Ground-space overlaps and the gap of a spin-2 chain with a deformed double valence bond

On an infinite chain with the spin-2 states |2⟩, |1⟩, |0⟩, |−1⟩, |−2⟩, Ω has amplitudes ⋯A(s₁)A(s₂)⋯, where
A(2) = [[0,0,2], [0,0,0], [0,0,0]]
A(1) = [[0,3,0], [0,0,−3], [0,0,0]]
A(0) = [[1,0,0], [0,−3,0], [0,0,1]]
A(−1) = [[0,0,0], [−1,0,0], [0,1,0]]
A(−2) = [[0,0,0], [0,0,0], [1,0,0]]
In H = Σhᵢ, each h projects 2 adjacent sites on the kernel of their density matrix in Ω. Bound the bulk gap Δ.

All bounds are rounded outwards (lower ones down, upper ones up). Percentages come from the printed bounds.

The entries of A(s₁)A(s₂) give the 2-site states that occur in Ω:
(1,1): 2|2,−2⟩ − 3|1,−1⟩ + |0,0⟩
(1,2): 2|2,−1⟩ − 9|1,0⟩ + 3|0,1⟩
(1,3): 2|2,0⟩ − 9|1,1⟩ + 2|0,2⟩
(2,1): −3|1,−2⟩ + 3|0,−1⟩ − |−1,0⟩
(2,2): −3|1,−1⟩ + 9|0,0⟩ − 3|−1,1⟩
(2,3): −3|1,0⟩ + 9|0,1⟩ − 2|−1,2⟩
(3,1): |0,−2⟩ − |−1,−1⟩ + |−2,0⟩
(3,2): |0,−1⟩ − 3|−1,0⟩ + 3|−2,1⟩
(3,3): |0,0⟩ − 3|−1,1⟩ + 2|−2,2⟩
They span 9 of 25 dimensions. Products of length 2 span all 3×3 matrices and 3 sites have exactly 9 zero-energy states. So on any longer stretch those differ only by their end indices, and Ω is the infinite chain's only one.

Lower bounds. Let εₘ be the least nonzero level of m consecutive terms with open ends. Terms more than 1 apart commute, so their products are ≥ 0, and ‖h‖ ≤ 1. Squaring the block and adding its translates, as Knabe did, then gives Δ ≥ (mεₘ − 1)/(m − 1), which no length below makes positive. A semidefinite program also looks for a γ for which H² − γH splits into positive m-term pieces and positive distant products, so Δ ≥ γ.
m | largest matrix | εₘ ≥ | unknowns in the program | γ | seconds
2 | 19 | 0.0336 | 21 | fails (≈ −0.72) | 0.04
3 | 85 | 0.0256 | 768 | fails (≈ −0.0088) | 0.8
4 | 381 | 0.0203 | – | not run | 0.4

The transfer map E(X) = ΣA(s)XA(s)ᵀ is [[1,9,4], [1,9,9], [1,1,1]] on X₁₁,X₂₂,X₃₃, [[−3,−9], [−1,−3]] on X₁₂,X₂₃ (likewise transposed) and 1 on X₁₃ (likewise transposed). From (x + 6)²x²(x − 1)²(x³ − 11x² − 3x − 40) = 0 its top eigenvalue is λ = 11.559, with left eigenvector L = diag(1, 5.496, 5.063) and right R = diag(1, 1.085, 0.1975). The next in modulus is −6, so the correlation length is 1.53.

Inner products of n-site ground states are entries of Eⁿ, here block by block:
E²: [[14,94,89], [19,99,94], [3,19,14]]; [[18,54], [6,18]]; 1
E³: [[197,1061,991], [212,1156,1061], [36,212,197]]; [[−108,−324], [−36,−108]]; 1
They fix δ = ‖G_XY G_YZ − G_XYZ‖, where G projects on the zero-energy states of adjacent stretches X, Y, Z. Following Fannes, Nachtergaele and Werner, cover the chain by blocks XY of m terms, s = |X| = |Z| sites apart. Each is at least εₘ(1 − G), and those projectors add up to an operator with gap at least 1 − 2δ. Averaging over the s placements gives Δ ≥ (s/m)εₘ(1 − 2δ):
2+1+2 sites: δ ≤ 0.94, no bound
2+2+2 sites: δ ≤ 0.493, Δ ≥ (2/3)·0.0256·0.014 ≥ 0.000238
3+2+3 sites: δ ≤ 0.48, Δ ≥ (3/4)·0.0203·0.04 ≥ 0.000609
Nachtergaele's martingale method instead sorts an excitation by the leftmost site Z at which it leaves the ground space. If YZ has n sites and m terms, X is infinite and δ√n < 1, then Δ ≥ εₘ(1 − δ√n)²/m:
∞+2+1 sites: δ ≤ 0.498, δ√3 ≤ 0.863, Δ ≥ 0.0336·0.137²/2 ≥ 0.000315
∞+3+1 sites: δ ≤ 0.26, δ√4 ≤ 0.52, Δ ≥ 0.0256·0.48²/3 ≥ 0.00196
∞+4+1 sites: δ ≤ 0.135, δ√5 ≤ 0.302, Δ ≥ 0.0203·0.698²/4 ≥ 0.00247

One site has density matrix [[0.0086,0,0,0,0], [0,0.2122,0,0,0], [0,0,0.6048,0,0], [0,0,0,0.1194,0], [0,0,0,0,0.0550]]. A single mode Σₓe^(ikx)(Oₓ − ⟨O⟩)Ω is orthogonal to Ω, so Δ is at most its energy f/S, where f and S are the Fourier sums over all x of ⟨O₀†HOₓ⟩ and of the connected Cₓ = ⟨O₀†Oₓ⟩. Cₓ and S come from unrounded values. The 9 best distinct bounds from Sᶻ and the |s⟩⟨t|, with k the best multiple of π/2 or π/3 for each O:
O | ⟨O⟩ | C₀, C₁, C₂ | f | k | S | Δ ≤
Sᶻ | 0 | 0.586, −0.330, 0.0316 | 0.2057 − 0.2057 cos k | π | 1.294 | 0.318
|1⟩⟨1| | 0.212 | 0.167, −0.0300, 0.0202 | 0.0993 + 0.00269 cos k | π | 0.267 | 0.362
|1⟩⟨0| | 0 | 0.605, −0.0551, 0.0549 | 0.116 + 0.0193 cos k | π | 0.943 | 0.103
|1⟩⟨−1| | 0 | 0.119, 0.0504, 0.00436 | 0.0286 + 0.00719 cos k | 0 | 0.230 | 0.156
|1⟩⟨−2| | 0 | 0.0550, 0, 0 | 0.0165 + 0.000347 cos k | π | 0.0550 | 0.294
|0⟩⟨1| | 0 | 0.212, −0.0551, 0.0549 | 0.142 + 0.00839 cos k | π | 0.551 | 0.243
|0⟩⟨0| | 0.605 | 0.239, 0.0901, 0.0107 | 0.1522 + 0.06088 cos k | 0 | 0.4347 | 0.491
|0⟩⟨−1| | 0 | 0.119, −0.0310, 0.0477 | 0.02917 − 0.00006837 cos k | π | 0.3799 | 0.0770
|0⟩⟨−2| | 0 | 0.0550, 0.00476, 0.000412 | 0.0139 + 0.000819 cos k | 0 | 0.0654 | 0.226
Optimizing a plane wave of one tensor that replaces the A's on 1, 2, 3 sites (36, 180, 900 parameters, 7 s) gives Δ ≤ 0.0153, 0.0131, 0.0128 at k = π.

So 0.00247 ≤ Δ ≤ 0.0128, a width of 81% of the upper bound. Overlapping blocks reach 4.8% of the upper bound, and the martingale method 19%.